Branching on symmetry in a 2-RDM bound: 8 electrons in 7 orbitals of the formamidinium ion with its C–N3 bond stretched to 3.40 Å

The formamidinium ion (CH₅N₂⁺, SMILES NC=[NH2+], with its heavy atoms numbered from the left), with its C–N3 bond stretched from 1.30 to 3.40 Å. Bond lengths in Å: N1–C 1.30; N3–H8 1.01. We keep 8 electrons in 7 localized RHF/cc-pVDZ orbitals, and freeze the other 16. Filled in the mean field: 1 = σ(N3–H8), 2 = π(N1–C), 3 = σ(C–N3), 4 = p(N3). Empty: 5 = σ*(C–N3), 6 = π*(N1–C), 7 = σ*(N3–H8).

H = Σ h_pq E_pq + ½ Σ (pq|rs)(E_pq E_rs − δ_qr E_ps), where E_pq = a_p†a_q + b_p†b_q, and a and b annihilate up and down electrons. Our bounds are for this finite model, defined by these rounded integrals, with h_pq = h_qp, (pq|rs) = (qp|rs) = (rs|pq) and all others zero. Repulsion integrals under 5 were replaced by their mean field. All energies are in millihartree.
h11 = −3761, h22 = −2356, h33 = −2708, h44 = −3235, h55 = −3152, h66 = −2174, h77 = −2510, h13 = 14, h15 = −7, h17 = −393, h24 = −1, h26 = 90, h35 = 318, h37 = −23, h46 = −5, h57 = 73
(11|11) = 783, (11|22) = 125, (11|33) = 249, (11|44) = 596, (11|55) = 507, (11|66) = 139, (11|77) = 661, (22|22) = 557, (22|33) = 299, (22|44) = 128, (22|55) = 196, (22|66) = 464, (22|77) = 121, (33|33) = 482, (33|44) = 259, (33|55) = 353, (33|66) = 417, (33|77) = 226, (44|44) = 680, (44|55) = 531, (44|66) = 145, (44|77) = 498, (55|55) = 552, (55|66) = 243, (55|77) = 428, (66|66) = 547, (66|77) = 134, (77|77) = 653
(13|13) = 15, (14|14) = 69, (15|15) = 53, (17|17) = 153, (23|23) = 11, (26|26) = 120, (34|34) = 7, (35|35) = 138, (36|36) = 47, (37|37) = 13, (45|45) = 29, (47|47) = 25, (56|56) = 10, (57|57) = 25
(11|13) = −27, (11|15) = 22, (11|17) = 83, (11|26) = −10, (11|35) = −152, (11|37) = 40, (11|57) = 24, (22|13) = 8, (22|17) = 6, (22|26) = 89, (22|35) = 82, (22|37) = −19, (22|57) = −15, (33|13) = 14, (33|15) = −10, (33|17) = 31, (33|26) = −78, (33|35) = 101, (33|37) = −29, (33|57) = −17, (44|17) = 135, (44|26) = −12, (44|35) = −159, (44|37) = 15, (44|46) = 5, (44|57) = 30, (55|13) = 10, (55|15) = −11, (55|17) = 119, (55|26) = −32, (55|35) = −105, (55|57) = 16, (66|13) = 11, (66|17) = 8, (66|26) = −43, (66|35) = 130, (66|37) = −30, (66|57) = −20, (77|13) = −31, (77|15) = 19, (77|17) = −5, (77|26) = −9, (77|35) = −120, (77|37) = 45, (77|57) = 23
(13|15) = −25, (13|17) = 18, (13|57) = −12, (14|34) = 6, (14|45) = −6, (14|47) = 34, (15|17) = −9, (15|35) = 5, (15|37) = −7, (15|57) = 28, (17|35) = −45, (17|37) = −14, (17|57) = 6, (23|36) = −21, (23|56) = −9, (25|36) = −8, (26|35) = −32, (26|37) = 7, (34|45) = −14, (35|37) = −22, (35|57) = −18, (36|56) = 20, (37|57) = −5

We want a narrow window on the energy E of the lowest singlet. Does symmetry help more than further positivity conditions? The variational 2-RDM (two-electron reduced density matrix) lower bound, or bootstrap, is a semidefinite program. Its unknowns are the one- and two-body moments (expectation values), and it minimizes ⟨H⟩ under conditions that the true state meets. The moments that it finds, the minimizer, need not be those of any state. They can be taken real, and averaged over spin rotations and the changes of orbitals' signs that leave H unchanged. We start with the sum rules ⟨N⟩ = 8, ⟨E_pq N⟩ = 8⟨E_pq⟩ and ⟨S²⟩ = 0, and with ⟨O†O⟩ ≥ 0 for every O that removes two electrons (the P condition), adds two (Q) or moves one (G). Our plan from the start is to branch on a symmetry. In the first step we compare that with some cheap conditions, and then we set a target for the gap. At each later step we try further conditions, going on to larger ones, up to a limit, if none gains much. We shortlist them by their results, and from that list keep the cheapest that meets the target, or else the cheapest that gains at least half as much as the best.

For orbital 1, say, α1 = a1†a1, β1 = b1†b1, α1′ = 1 − α1, n1 = E11, m1 = 2 − n1, q1 = n1 − 1, S1 is its spin, and z1, s1 and d1 project on zero, single and double occupation. A configuration lists the number of electrons in each orbital. The upper bound comes from a trial state, here the lowest singlet eigenvector, at −15319.708. Its main configurations, with their weights rounded down, are 2221100 62.9%, 2211200 24.0%, 2221001 3.3%, 2211101 2.9%, 2111210 1.7%, 2021120 1.4%. Numbers are computed in floating point unless they are called proved. Proved bounds are rounded outwards. Unproved energies and gains can be off by 1 in their last digit, as we round them so that they add up. Working uses the printed numbers, an expectation value given without working uses the unrounded moments, and a 0 may be a small number rounded.

Step 1. P, Q and G give −15341.964, which leaves a gap of 22.256. We show a few of the moments, rounded, in units of 10⁻³. We mostly pick ones that differ a lot from the trial state's, or that a test below depends on.
moment | meaning | trial state | minimizer
s4 | p(N3) singly occupied | 1000 | 877
s5 | σ*(C–N3) singly occupied | 688 | 528
m3n6 | holes in σ(C–N3) times electrons in π*(N1–C) | 48 | 204
S4·S5 | spin correlation of p(N3) and σ*(C–N3) | −487 | −348
S4·S6 | spin correlation of p(N3) and π*(N1–C) | −16 | −66
E53 | an electron from σ(C–N3) to σ*(C–N3) | −441 | −376
E53² | a pair from σ(C–N3) to σ*(C–N3) | −4 | −105
Against the trial state, the minimizer changes the terms of H that move no electrons by +34.55. Among the others, it saves most on moving an electron from σ(C–N3) to σ*(C–N3) (−27.83), then a pair from σ(C–N3) to σ*(C–N3) (−13.85).

To find the numbered tests, we scan thousands of simple inequalities at the minimizer, and pick a few that it breaks, favouring short ones with a large estimated gain.

(1) An odd number of electrons in σ(C–N3), p(N3) and π*(N1–C) leaves a net spin. With Y = m3 + q4 − n6 and T = 2 S2 + S3 + S4 + S6, Y + 2Tz is odd, so its square is at least 1, and averaging over rotations gives 3Y² + 4T² ≥ 3.
⟨Y²⟩ = ⟨1 + m3 + n6 + 2 z3 − s4 + 2 d6 + 2 m3q4 − 2 m3n6 − 2 q4n6⟩ = 1000 + 364 + 169 + 2(37) − 877 + 2(45) + 2(−11) − 2(204) − 2(55) = 280
⟨T²⟩ = ⟨3 s2 + ¾ s3 + ¾ s4 + ¾ s6 + 4 S2·S3 + 4 S2·S4 + 4 S2·S6 + 2 S3·S4 + 2 S3·S6 + 2 S4·S6⟩ = 3(21) + ¾(291) + ¾(877) + ¾(80) + 4(−7) + 4(−7) + 4(−9) + 2(−217) + 2(21) + 2(−66) = 383
⟨3Y² + 4T² − 3⟩ = 3(280) + 4(383) − 3000 = −628, which is impossible. The trial state gives 269. Mixing in 628/897 ≈ 70% of the trial state would repair it, so alone it can close at most that much of the gap.

Erdahl's T1 condition is ⟨O†O + OO†⟩ ≥ 0 for any sum O of products of three annihilators. The three-body terms cancel. T2 is like T1, but for products of a creator followed by two annihilators. Braces limit O to some orbitals. Three sets in braces give the orbitals for each of O's three factors. We can ask that a few orbitals have a positive reduced density matrix, with only the electron numbers and spins that the other orbitals can complete. Its higher moments are new unknowns, shared with any other condition on those orbitals.
A condition's cost is its number of Lagrange multipliers: one for an equation or inequality, and r(r + 1)/2 for each spin block with r rows, which makes 3724 for P, Q and G. Its least eigenvalue is that of its matrix at the current minimizer, in the moments' units, with a row for each distinct product of operators. Its gain is the rise in the bound when we add it and solve again. A density matrix has a row for each allowed state. Higher moments are chosen to make the least eigenvalue as large as possible, even where kept conditions share them.
To search for good orbitals for a type of condition, we estimate the gains of many choices, solve with up to three of the most promising, and list the best. Other candidates may just take the orbitals of a numbered test. In all we solve with 12 conditions, and list 5.
condition | cost | least eigenvalue | gain
(1) alone | 1 | – | 0.408
T2 on {4,6} | 39 | −6.2 | 0.044
density matrix of {3,4,5} | 105 | −2.3 | 5.141
T2 on {3,5,7}†{4}{3,5,7} | 216 | −26 | 3.236
T1 on {2,6}{2,3,5,7}{3,5,6,7} | 573 | −30 | 9.755

Now consider symmetry. Every term of H changes the number of electrons in {2,4,6} by an even amount, so an eigenstate can be taken to have a definite parity there, which is that of the number of singly occupied orbitals.
{2,4,6} is odd in the trial state, which requires four inequalities. The minimizer does worst on −1 + s2 + s4 + s6 ≥ 0, with ⟨−1 + s2 + s4 + s6⟩ = −1000 + 21 + 877 + 80 = −22, which shows that it mixes in the other parity.

We can add the density matrix of such a set with both parities, or branch: solve once with only its even states and once with only its odd ones, and take the lower of the two bounds.
orbitals | both parities | even | odd | gain
{2,4,6} | −15340.761 | −15316.935 | −15334.645 | 7.319
As planned, we branch on {2,4,6}, which gains less than the best of the conditions above, even though we put a low cap on their cost. The density matrix with both parities already gives 1.203 of that gain. Adding all of T1 instead would gain 14.645 at a cost of 6958. The even branch is already above the trial state, so only the odd one needs more work, and its gap is 14.937. We set a target of 1.5. From now on, a density matrix keeps only the states that can occur in that branch.

Step 2.
moment | meaning | trial state | minimizer
m2m3 | holes in π(N1–C) times holes in σ(C–N3) | 42 | 101
m3n6 | holes in σ(C–N3) times electrons in π*(N1–C) | 48 | 158
S3·S6 | spin correlation of σ(C–N3) and π*(N1–C) | 5 | 18
S5·S6 | spin correlation of σ*(C–N3) and π*(N1–C) | 1 | −23
E53 | an electron from σ(C–N3) to σ*(C–N3) | −441 | −394

The negative eigenvalues of the whole T1 matrix, over spin orbitals, add up to −397 in those units, with most weight on products of the orbitals 236 (10%), 346 (10%), 127 (9%) and 356 (6%). Those of T2 add up to −1969, led by 4†36 (4%), 3†26 (3%), 6†36 (3%) and 3†24 (3%).

(2) The spin of σ(C–N3) can couple to π*(N1–C) only while that holds one electron, and S3·S6 is −¾ in a singlet and ¼ in a triplet. So S3·S6 ≤ ¼ s6.
⟨¼ s6 − S3·S6⟩ = ¼(34) − 18 = −9.5, which is impossible. The trial state gives 2.

(3) An orbital that is empty or doubly occupied acts as a spin ½ (Anderson's pseudospin), which adding a pair flips. W = ¼[(n2 − 1)(n3 − 1) + (E23² + E32²)] is a product of the pseudospins of π(N1–C) and σ(C–N3). It is ¼ or −¾ if neither is singly occupied, and otherwise 0. So W ≤ ¼(1 − s3).
⟨¼(1 − s3) − W⟩ = ⟨¼ m2 + ½ z3 − ¼ m2m3 − ½ E32²⟩ = ¼(97) + ½(16) − ¼(101) − ½(30) = −8, which is impossible. The trial state gives 5.8. So alone it can close at most 8/13.8 ≈ 58% of the gap.

T2′ extends T2 by letting each of its two squares add its own single annihilators, on any of the same orbitals, to O. Doublet or quartet limits O to that spin.
We solve with 15 conditions, and list 9.
condition | cost | least eigenvalue | gain
(3) alone | 1 | – | 0.209
(3) for every choice of orbitals | 42 | – | 0.209
(2) for every choice of orbitals | 42 | – | 0.330
T1 on {2,6}{2,3,5,7}{3,5,6,7} | 573 | −23 | 5.831
doublet T1 on {2,3}{1,6,7}{1,2,3,5} | 595 | −18 | 3.983
T2′ on {2,3,4} | 606 | −13 | 0.747
doublet T2 on {2,4,6}†{2,6}{3,5,7} | 666 | −29 | 2.948
T2′ on {2,4,6}†{2,6}{3,5} | 673 | −26 | 2.449
T1 on {2,3,5,6}{2,3,5,6}{2,3,6,7} | 721 | −23 | 5.853
We keep T1 on {2,6}{2,3,5,7}{3,5,6,7}, and the gap falls to 9.106.

Step 3. The unit is now 10⁻⁴.
moment | meaning | trial state | minimizer
s4 | p(N3) singly occupied | 9999 | 9679
z1 | σ(N3–H8) empty | 52 | 104
m1m3 | holes in σ(N3–H8) times holes in σ(C–N3) | 99 | 280
S5·S6 | spin correlation of σ*(C–N3) and π*(N1–C) | 11 | −133
E53 | an electron from σ(C–N3) to σ*(C–N3) | −4408 | −4119

The negative eigenvalues of T1 add up to −2501, led by 236 (9%), 127 (7%), 157 (6%) and 246 (6%). Those of T2 add up to −14586, led by 5†26 (3%), 3†26 (2%), 6†36 (2%) and 3†34 (2%).

(4) This tests the amplitude for moving an electron from σ(N3–H8) to σ*(N3–H8) with the T2 operators u = b1†a1a7, v = b5†a1a7 and w = b4†a1a4, writing (u,v) for ⟨u†v + vu†⟩.
(u,u) = ⟨α1β1′α7 + α1′β1α7′⟩ = ⟨½ m1 − z1 + ⅔ S1·S7⟩ = ½(244) − 104 + ⅔(−24) = 2
(v,v) = ⟨α1β5′α7 + α1′β5α7′⟩ = ⟨¼ m1 + ¼ n7 + ¼ m1q5 − ¼ m1n7 − ¼ q5n7 + ⅓ S1·S5 + ⅓ S1·S7 + ⅓ S5·S7⟩ = ¼(244) + ¼(916) + ¼(95) − ¼(436) − ¼(−239) + ⅓(21) + ⅓(−24) + ⅓(−262) ≈ 176
(w,w) = ⟨α1α4β4′ + α1′α4′β4⟩ = ⟨½ s4 + ⅔ S1·S4⟩ = ½(9679) + ⅔(14) ≈ 4849
(u,v) = ⟨b5†b1α1′ − b5†b1α7⟩ = ⟨½ E51m1 − ⅓ E51n7 − ⅙ E71E57⟩ = ½(−7) − ⅓(−235) − ⅙(337) ≈ 18.7
(u,w) = ⟨−a7†b4†b1a4⟩ = ⟨−⅙ E71 − ⅙ E71q4 − ⅓ E41E74⟩ = −⅙(−627) − ⅙(20) − ⅓(−660) ≈ 321
(v,w) = ⟨−a7†b4†b5a4⟩ = ⟨−⅙ E75 − ⅙ E75q4 − ⅓ E45E74⟩ = −⅙(−2842) − ⅙(104) − ⅓(−712) ≈ 694
For O = 10u + 3v − w, (O,O) = 100(2) + 9(176) + 4849 + 60(18.7) − 20(321) − 6(694) = −2829, which is impossible. The trial state gives 1082. So alone it can close at most 2829/3911 ≈ 72% of the gap.

(5) This tests the amplitude for moving an electron from σ*(C–N3) to σ*(N3–H8) with the T2 operators u = E37a1, v = E35a1, w = E57a1 and x = β1a1.
(u,u) = ⟨m1 − ½ m1m3 − ½ m1n7 + ½ m3n7 − 2 S3·S7⟩ = 59
(v,v) = ⟨½ m1 + ½ m3 − ½ m1m3 − ½ m1q5 + ½ m3q5 − 2 S3·S5⟩ = 3110
(w,w) = ⟨½ m1 + ½ n7 + ½ m1q5 − ½ m1n7 − ½ q5n7 − 2 S5·S7⟩ = 1053
(x,x) = ⟨α1β1 + α1′β1⟩ = ⟨1 − ½ m1⟩ = 9878
(u,v) = ⟨−½ E75m1 + E73E35⟩ = −631
(u,w) = ⟨½ E53m1 + E73E57⟩ = −281
(u,x) = ⟨E73 − ½ E73m1⟩ = 883
(v,w) = ⟨E35E75⟩ = 903
(v,x) = ⟨E53 − ½ E53m1⟩ = −4086
(w,x) = ⟨E75 − ½ E75m1⟩ = −2848
For O = 12u + 3v + 3w + x, (O,O) = 144(59) + 9(3110) + 9(1053) + 9878 + 72(−631) + 72(−281) + 24(883) + 18(903) + 6(−4086) + 6(−2848) = −13981, which is impossible. The trial state gives 2564.

A triangle inequality says that the probabilities of an occupation pattern on three spin orbitals and of its opposite have a nonnegative sum.
We solve with 24 conditions, and list 12. From a long list like this one we also drop some at random, but never the best of all.
condition | cost | least eigenvalue | gain
(4) alone | 1 | – | 0.473
T2 on {1,4,5}†{1}{4,7} | 99 | −27 | 0.477
T2 on {1,3,5}†{1}{1,5,7} | 141 | −52 | 0.799
quartet T2 on {3,5,7}†{2,4,6}{3,4,6} | 171 | −60 | 0.358
doublet T1 on {1,5}{1,3,7}{3,5,7} | 171 | −48 | 1.781
density matrices of {1,3,7}, {1,4,7}, {1,5,7} and {3,5,7} | 416 | −5.0 | 3.027
T2 on {1,5,7} | 423 | −48 | 0.743
T2′ on {1,5,7}†{3}{1,3,5,7} | 480 | −59 | 0.915
all triangle inequalities | 728 | −15 | 0.217
doublet T1 on {1,3,4,5,7} | 820 | −74 | 2.726
T1 on {1,3,4,5,7} | 875 | −74 | 3.219
quartet T2 on {3,5,6,7}†{1,3,4,5}{2,3,4,5,7} | 1596 | −94 | 2.304
We keep doublet T1 on {1,5}{1,3,7}{3,5,7}, and the gap falls to 7.325.

Step 4.
moment | meaning | trial state | minimizer
s4 | p(N3) singly occupied | 9999 | 9639
m3n6 | holes in σ(C–N3) times electrons in π*(N1–C) | 476 | 1046
S1·S4 | spin correlation of σ(N3–H8) and p(N3) | 12 | 27
S5·S6 | spin correlation of σ*(C–N3) and π*(N1–C) | 11 | −169
E53 | an electron from σ(C–N3) to σ*(C–N3) | −4408 | −4078
Against the trial state, the minimizer changes the terms of H that move no electrons by +15.40. Among the others, it saves most on moving an electron from σ(C–N3) to σ*(C–N3) (−10.95).

The negative eigenvalues of T1 add up to −2129, led by 236 (11%), 127 (10%), 147 (7%) and 246 (5%). Those of T2 add up to −13281, led by 5†26 (3%), 6†36 (3%), 3†26 (2%) and 4†36 (2%).

(6) X = m2 + m3 − n6, or 4 less the electrons in π(N1–C), σ(C–N3) and π*(N1–C), takes integer values, so X² ≥ X.
⟨X⟩ = ⟨m2 + m3 − n6⟩ = 920 + 3323 − 1195 = 3048
⟨X²⟩ = ⟨m2 + m3 + n6 + 2 z2 + 2 z3 + 2 d6 + 2 m2m3 − 2 m2n6 − 2 m3n6⟩ = 920 + 3323 + 1195 + 2(303) + 2(68) + 2(338) + 2(626) − 2(1517) − 2(1046) = 2982
⟨½X(X − 1)⟩ = ½(2982) − ½(3048) = −33, which is impossible. The trial state gives 6.1.

(7) The spin of p(N3) can couple to σ(N3–H8) only while that holds one electron. So S1·S4 ≤ ¼ s1.
⟨¼ s1 − S1·S4⟩ = ¼(58) − 27 = −12.5, which is impossible. The trial state gives 7.3. So alone it can close at most 12.5/19.8 ≈ 63% of the gap.

We solve with 24 conditions, and list 12.
condition | cost | least eigenvalue | gain
(7) alone | 1 | – | 0.052
density matrix of {1,4} | 15 | −6.3 | 0.052
density matrix of {2,3,6} | 104 | −2.9 | 0.654
T2 on {3,5,7} | 423 | −27 | 0.184
quartet T2 on {1,2,3,5,7}†{2,4,6}{3,4,6} | 465 | −84 | 0.765
doublet T2 on {1,3,5,7}†{2,6}{2,4,6} | 528 | −65 | 0.287
T1 on {1,3,4,5,7} | 875 | −52 | 1.438
T1 on {1,2,7}{1,3,5}{2,4,6} | 1407 | −105 | 1.356
doublet T1 on {2,4}{1,3,5,6}{1,2,5,6,7} | 1711 | −112 | 0.877
T1 on {1,2,3,4,5,7} | 2695 | −57 | 1.581
quartet T2 on {1,2,3,5,7}†{1,3,4,5,6}{2,3,4,5,6} | 2850 | −87 | 0.954
T1 on {1,3,5}{4,5,6,7}{1,2,3,4,6,7} | 3951 | −122 | 2.121
We keep T1 on {1,3,4,5,7}, and the gap falls to 5.887.

Step 5.
moment | meaning | trial state | minimizer
s4 | p(N3) singly occupied | 9999 | 9645
S5·S6 | spin correlation of σ*(C–N3) and π*(N1–C) | 11 | −161
E53 | an electron from σ(C–N3) to σ*(C–N3) | −4408 | −4118
E63² | a pair from σ(C–N3) to π*(N1–C) | −542 | −961
E53m2 | an electron from σ(C–N3) to σ*(C–N3), times holes in π(N1–C) | −361 | −53

The negative eigenvalues of T1 add up to −2213, led by 236 (10%), 246 (8%), 127 (6%) and 346 (6%). Those of T2 add up to −12316, led by 5†26 (3%), 3†26 (3%), 4†36 (2%) and 6†36 (2%).

(8) This tests the amplitude for moving an electron from σ(C–N3) to σ*(C–N3) with the T2 operators u = b5†a2a6, v = b3†a2a6 and w = b7†a2a6.
(u,u) = ⟨α2β5′α6 + α2′β5α6′⟩ = ⟨¼ m2 + ¼ n6 + ¼ m2q5 − ¼ m2n6 − ¼ q5n6 + ⅓ S2·S5 + ⅓ S2·S6 + ⅓ S5·S6⟩ = 2
(v,v) = ⟨α2β3′α6 + α2′β3α6′⟩ = ⟨½ m2 − ¼ m2m3 − ¼ m2n6 + ¼ m3n6 + ⅓ S2·S3 + ⅓ S2·S6 + ⅓ S3·S6⟩ = 112
(w,w) = ⟨α2α6β7′ + α2′α6′β7⟩ = ⟨½ n6 − ¼ m2n6 + ¼ m2n7 − ¼ n6n7 + ⅓ S2·S6 + ⅓ S2·S7 + ⅓ S6·S7⟩ = 175
(u,v) = ⟨b5†b3α2′ − b5†b3α6⟩ = ⟨⅓ E53m2 − ⅓ E53n6 − ⅙ E52E23 − ⅙ E63E56⟩ = 73
(u,w) = ⟨b7†b5α2′ − b7†b5α6⟩ = ⟨⅓ E75m2 − ⅓ E75n6 − ⅙ E72E25 − ⅙ E65E76⟩ = 38
(v,w) = ⟨b7†b3α2′ − b7†b3α6⟩ = ⟨⅓ E73m2 − ⅓ E73n6 − ⅙ E72E23 − ⅙ E63E76⟩ = −21
For O = 4u − 2v − w, (O,O) = 16(2) + 4(112) + 175 − 16(73) − 8(38) + 4(−21) = −901, which is impossible. The trial state gives 833.

We solve with 13 conditions, and list 9.
condition | cost | least eigenvalue | gain
(8) with any coefficients | 6 | −42 | 0.264
T2 on {3,5,7}†{2}{6} | 27 | −42 | 0.264
doublet T1 on {3,5}{3,4,6}{2,3,4,6,7} | 703 | −101 | 0.410
density matrices of {1,3,5,7} and {2,3,5,6} | 1289 | −4.0 | 4.551
T1 on {1,3,6}{2,6,7}{2,3,4,5} | 2155 | −101 | 0.543
T2 on {1,3,5,7} | 2380 | −57 | 0.912
doublet T1 | 6328 | −151 | 0.963
all of T1 | 6958 | −151 | 1.128
quartet T2 on {1,2,3,5,6,7}†{1,3,4,5,6,7}{2,3,4,5,6,7} | 8001 | −114 | 2.096
We keep the density matrices of {1,3,5,7} and {2,3,5,6}, and the gap falls to 1.336.

That meets the target. Without branching, the same additions and the density matrix of {2,4,6} with both parities would leave 2.715. For comparison, the odd branch would leave 4.759 with all of T1 at a cost of 6958, or 1.217 with all of T2′ at a cost of 74781.

For the conditions that we kept, the Lagrange multipliers write H as a constant plus terms with nonnegative expectation values (a sum-of-squares certificate, too long to print). Rounding them and the trial state, checking in exact arithmetic and rounding the result outwards proves that the even branch is at least −15316.935, and that −15321.045 ≤ E ≤ −15319.707.
Evaluating the certificate in the trial state shows where the remaining gap is, rounded so as to add up: 0.004 in P, 0.063 in Q, 0.535 in G, 0.025 in the density matrix of {2,4,6}, 0.065 in T1 on {2,6}{2,3,5,7}{3,5,6,7}, 0.151 in T1 on {1,3,4,5,7} and 0.493 in the density matrices of {1,3,5,7} and {2,3,5,6}. The other condition has under 0.001.